How a potential on C5 polarizes the rest of tropone

Tropone, C₇H₆O, is the planar ring C(O)–CH–CH–CH–CH–CH–CH, numbered 1 to 7 in that order, with O8 on C1. The ring atoms lie on a circle in the yz plane, with z pointing from its centre to C1 and numbers increasing from +z towards +y, and outside bonds are radial. Its bonds, and their symmetric copies, are C1–C2 = 1.47, C2–C3 = 1.37, C3–C4 = 1.43, C4–C5 = 1.37, C1–O8 = 1.24 and C–H = 1.09 Å. Ĥ is the Coulomb Hamiltonian of 8 π electrons (48 more are frozen) in 8 orbitals: π₁² π₂² π₃² π₄² of Hartree–Fock (RHF) in cc-pVDZ, and the 4 virtual π combinations closest to the STO-3G space. Its rounded integrals define a finite-basis problem, not the continuum one. Energies are in Eh, with totals counted from E(RHF) = −343.411 Eh. The Fock levels are π₁ −0.544 (31% on C1), π₂ −0.470 (24% each on C4 and C5), π₃ −0.402 (27% each on C3 and C6), π₄ −0.313, π₅ 0.132 (23% each on C2 and C7), π₆ 0.164 (27% on C1), π₇ 0.397 (26% each on C4 and C5) and π₈ 0.412 (34% on C1). Percentages are uncertified weights of orbitals on atoms and, below, of vectors in excitations i → a of the RHF determinant (only the largest are listed).

ψ is the lowest of 900 ¹A₁ states (in C₂v), with energy E₀. Let O_b be the number of π electrons on atom b, in Löwdin-orthogonalized projections of the valence STO-3G functions. Adding −εO_a to Ĥ, where a is C5, changes ⟨O_b⟩ by εR_b to first order. Bound R_b, first when b is C1. Bounds are rounded outwards. Widths are taken from the printed bounds; other table entries, intermediate steps and diagnostics use unrounded values.

As an exception, the self-response's ratio to the uncoupled one comes from the printed numbers. Its range is rounded outwards.

R_b = 2⟨f|K⁻¹|g⟩, where K = Ĥ − E₀, and f and g are the parts of O_aψ and O_bψ orthogonal to ψ. An untimed diagonalization, then verified, supplies ψ and the gap in K ⪰ Δ for each symmetry in which f has a part:
symmetry | states | lowest state | Δ | f consists of | ‖f‖ | ‖g‖ | ⟨f, g⟩
¹A₁ | 899 | 36% π₄ → π₆ | 0.249 | 24% π₃ → π₇ and 21% π₂ → π₆ | 0.2278 | 0.607 | −0.0016
¹B₂ | 864 | 49% π₄ → π₅ | 0.252 | 29% π₂ → π₇ and 20% π₄ → π₇ | 0.5423 | 0 | 0

For any x and y, with residuals r = f − Kx and s = g − Ky, J = ⟨f, y⟩ + ⟨x, s⟩ is off by ⟨r|K⁻¹|s⟩. As ‖2K⁻¹ − 1/Δ‖ ≤ 1/Δ, R_b lies in 2J + (⟨r, s⟩ ± ‖r‖‖s‖)/Δ, summed over symmetries (Barnsley–Robinson). With x = y = 0 this is (−0.001646 ± 0.2278×0.6070)/0.249 ≈ [−0.57, 0.55]. Taking x = f/ω, with f's mean excitation energy ω = 0.503 and 0.523, and y likewise, gives −0.0127 + (−0.0006786 ± 0.05035×0.1452)/0.249 ≈ [−0.045, 0.014]. Later rows make J stationary in larger spaces: the span of O_cψ over all atoms c, or excitations of the determinant. Widths are relative to the uncertified R_b = −0.0163.
x and y | dimension | ms | 2J | centre shift | ± | R_b | relative width | R_a
x = y = 0 | 0 | 20 | 0 | −0.007 | 0.555 | [−0.57, 0.55] | 6870% | [0.00, 2.76]
x ∝ f, y ∝ g | 2 | 25 | −0.0127 | −0.0027 | 0.0294 | [−0.045, 0.014] | 362% | [1.33, 1.50]
span of all O_cψ | 7 | 21 | −0.0105 | −0.0048 | 0.0214 | [−0.037, 0.007] | 270% | [1.35, 1.49]
singles | 16 | 31 | −0.009 | −0.013 | 0.299 | [−0.33, 0.28] | 3740% | [1.09, 2.53]
up to doubles | 152 | 34 | −0.014 | −0.007 | 0.221 | [−0.25, 0.21] | 2820% | [1.15, 2.44]
up to triples | 568 | 34 | −0.0161 | −0.0012 | 0.0366 | [−0.054, 0.020] | 454% | [1.40, 1.55]
up to quadruples | 1194 | 83 | −0.0163 | −0.0001 | 0.0134 | [−0.030, −0.002] | 172% | [1.413, 1.506]
up to quintuples | 1610 | 140 | −0.01631 | 0.00012 | 0.00097 | [−0.0172, −0.0152] | 12% | [1.4246, 1.4275]

Pooling the symmetries, with one gap and total norms, would make the doubles' interval 2.8 times as wide. The 7 vectors made from the correlated ψ give an interval 10 times narrower than the 152 excitations of the determinant.

For all atoms, beside the uncertified sum over uncoupled RHF orbitals:
b | bonds from C5 | ⟨f, g⟩ | uncoupled | x ∝ f, y ∝ g | span of all O_cψ | up to quintuples | first of all the trial spaces to fix the sign
C5 | 0 | 0.3460 | 1.528 | [1.33, 1.50] | [1.35, 1.49] | [1.4246, 1.4275] | x ∝ f, y ∝ g
C4 | 1 | −0.2422 | −1.069 | [−1.07, −0.89] | [−1.06, −0.91] | [−0.9942, −0.9913] | x ∝ f, y ∝ g
C6 | 1 | −0.0843 | −0.169 | [−0.38, −0.23] | [−0.37, −0.24] | [−0.3108, −0.3080] | x ∝ f, y ∝ g
C3 | 2 | 0.0057 | 0.028 | [0.00, 0.15] | [0.01, 0.14] | [0.0857, 0.0886] | span of all O_cψ
C7 | 2 | 0.0063 | 0.039 | [−0.01, 0.18] | [0.02, 0.17] | [0.1055, 0.1084] | span of all O_cψ
C1 | 3 | −0.0016 | −0.027 | [−0.045, 0.014] | [−0.037, 0.007] | [−0.0172, −0.0152] | up to quadruples
C2 | 3 | −0.0251 | −0.284 | [−0.32, −0.14] | [−0.32, −0.16] | [−0.2520, −0.2492] | x ∝ f, y ∝ g
O8 | 4 | −0.0047 | −0.047 | [−0.080, −0.011] | [−0.071, −0.031] | [−0.0527, −0.0497] | x ∝ f, y ∝ g

Alternation of the sign with the number of bonds provably fails at O8. By the best bounds on R_a, the self-response is 0.93 to 0.94 times the uncoupled one.